Consistent marginals for the spin-1 XX J₁–J₂ chain with single-ion anisotropy

Each site n ∈ ℤ has a spin Sₙ of length 1 (ħ = 1), and

H = Σₙ [SˣₙSˣₙ₊₁ + SʸₙSʸₙ₊₁ + 0.5 (SˣₙSˣₙ₊₂ + SʸₙSʸₙ₊₂) + (Sᶻₙ)²].

Bound the ground-state energy per site, e, by requiring a cluster's density matrix to look translation invariant.

Gaps and percentages come from the printed, rounded numbers, unless stated otherwise.

On S₁…S₄, sharing each term equally among its copies gives

K = (1/3) (Sˣ₁Sˣ₂ + Sʸ₁Sʸ₂ + Sˣ₂Sˣ₃ + Sʸ₂Sʸ₃ + Sˣ₃Sˣ₄ + Sʸ₃Sʸ₄) + (1/4) [Sˣ₁Sˣ₃ + Sʸ₁Sʸ₃ + Sˣ₂Sˣ₄ + Sʸ₂Sʸ₄ + (Sᶻ₁)² + (Sᶻ₂)² + (Sᶻ₃)² + (Sᶻ₄)²],

whose translates add up to H. The lowest sectors of K begin at −0.693 for total Sᶻ = 0 (19 states), −0.558 for ±1 (16) and −0.246 for ±2 (10). So e ≥ −0.693 (bounds are verified and rounded outwards). Averaged over translations, the true state has the same reduced density matrix (marginal) on S₁S₂S₃ and S₂S₃S₄, and minimizing ⟨K⟩ under that condition raises the bound to −0.536. To see what matters, each row below requires one more operator to have the same mean on all its copies in the cluster. Each was picked for its gain and simplicity, from up to 13 tried at that step. Any last rows that gained almost nothing are left out.

operator | copies' means in the previous optimal density matrix | e ≥ | part of the full gain so far | lost if only this row is dropped (from unrounded values)
SˣₙSˣₙ₊₁ + SʸₙSʸₙ₊₁ | −1.06, 0.36, −1.06 | −0.594 | 63% | 38%
(Sᶻₙ)²(Sᶻₙ₊₁)² | 0.069, 0.113, 0.069 | −0.562 | 83% | 0.4%
(Sᶻₙ)² | 0.155, 0.193, 0.193, 0.155 | −0.559 | 85% | 12%
(Sₙ·Sₙ₊₁)² | 2.37, 2.49, 2.37 | −0.541 | 97% | 12%
SᶻₙSᶻₙ₊₁ | −0.082, −0.058, −0.082 | −0.539 | 98% | 1%

The multipliers of these conditions add terms that cancel between translates. Rounded, they give the certificate

K′ = 0.12 (Sˣ₁Sˣ₂ + Sʸ₁Sʸ₂) + 0.76 (Sˣ₂Sˣ₃ + Sʸ₂Sʸ₃) + 0.12 (Sˣ₃Sˣ₄ + Sʸ₃Sʸ₄) + 0.25 (Sˣ₁Sˣ₃ + Sʸ₁Sʸ₃) + 0.25 (Sˣ₂Sˣ₄ + Sʸ₂Sʸ₄) − 0.06 (Sᶻ₁)² + 0.56 (Sᶻ₂)² + 0.56 (Sᶻ₃)² − 0.06 (Sᶻ₄)² + 0.14 (Sᶻ₁)²(Sᶻ₂)² − 0.28 (Sᶻ₂)²(Sᶻ₃)² + 0.14 (Sᶻ₃)²(Sᶻ₄)² − 0.12 (S₁·S₂)² + 0.24 (S₂·S₃)² − 0.12 (S₃·S₄)² − 0.08 Sᶻ₁Sᶻ₂ + 0.16 Sᶻ₂Sᶻ₃ − 0.08 Sᶻ₃Sᶻ₄.

The lowest sectors of K′ begin at −0.5393 for total Sᶻ = 0, −0.535 for ±1 and −0.420 for ±2. So e ≥ −0.540. The last row's −0.539 uses the multipliers before rounding, and the full −0.536 uses all the conditions, in separate certificates.

Matrix-product states of bond dimension χ give e ≤ −0.380 (χ = 2), −0.480 (χ = 4) and −0.497 (χ = 8 to 32). The best product state found has −0.333, so the correlation energy is about 0.164. The table's three lower bounds impose no condition, equal means for the terms of H, and equal marginals. The gap from the third to −0.497 is given relative to the correlation energy.

cluster | states | no condition | terms of H | marginals | gap | time
S₁S₂S₃ | 27 | −0.649 | −0.649 | −0.649 | 93% | 0.3 s
S₁…S₄ | 81 | −0.693 | −0.584 | −0.536 | 24% | 0.09 s
S₁…S₅ | 243 | −0.610 | −0.537 | −0.517 | 12% | 0.3 s

Hence −0.517 ≤ e ≤ −0.497. The lower bound comes from the marginals on S₁…S₅, by a separate certificate that is not printed. On S₁…S₅, operators outside H close 50% of the gap left at −0.537.

uncertified mean | optimum on 4 spins | on 5 | trial state
SˣₙSˣₙ₊₁ + SʸₙSʸₙ₊₁ | −0.578 | −0.518 | −0.596
SˣₙSˣₙ₊₂ + SʸₙSʸₙ₊₂ | −0.288 | −0.361 | −0.161
(Sᶻₙ)² | 0.187 | 0.182 | 0.178
(Sᶻₙ)²(Sᶻₙ₊₁)² | 0.086 | 0.075 | 0.086
(Sₙ·Sₙ₊₁)² | 2.464 | 2.388 | 2.507
SᶻₙSᶻₙ₊₁ | −0.068 | −0.058 | −0.070

The optimum has entropy 0.58 bits on S₁…S₄ but 1.26 on S₁S₂S₃, a drop that no translation-invariant state can have. On S₁…S₅ the drop is 0.38 bits.

With coefficient g on O = (Sᶻₙ)², equal marginals within S₁…S₅ and freshly optimized trial states with χ ≤ 16 give:

g | e ≥ | e ≤ | product state | gap | ⟨O⟩ at the optimum | in the trial state
0.25 | −0.727 | −0.691 | −0.630 | 59% | 0.431 | 0.431
0.5 | −0.632 | −0.605 | −0.521 | 32% | 0.322 | 0.266
1 | −0.517 | −0.497 | −0.333 | 12% | 0.182 | 0.178
1.5 | −0.442 | −0.421 | −0.188 | 9.0% | 0.129 | 0.131
2 | −0.385 | −0.364 | −0.083 | 7.5% | 0.101 | 0.100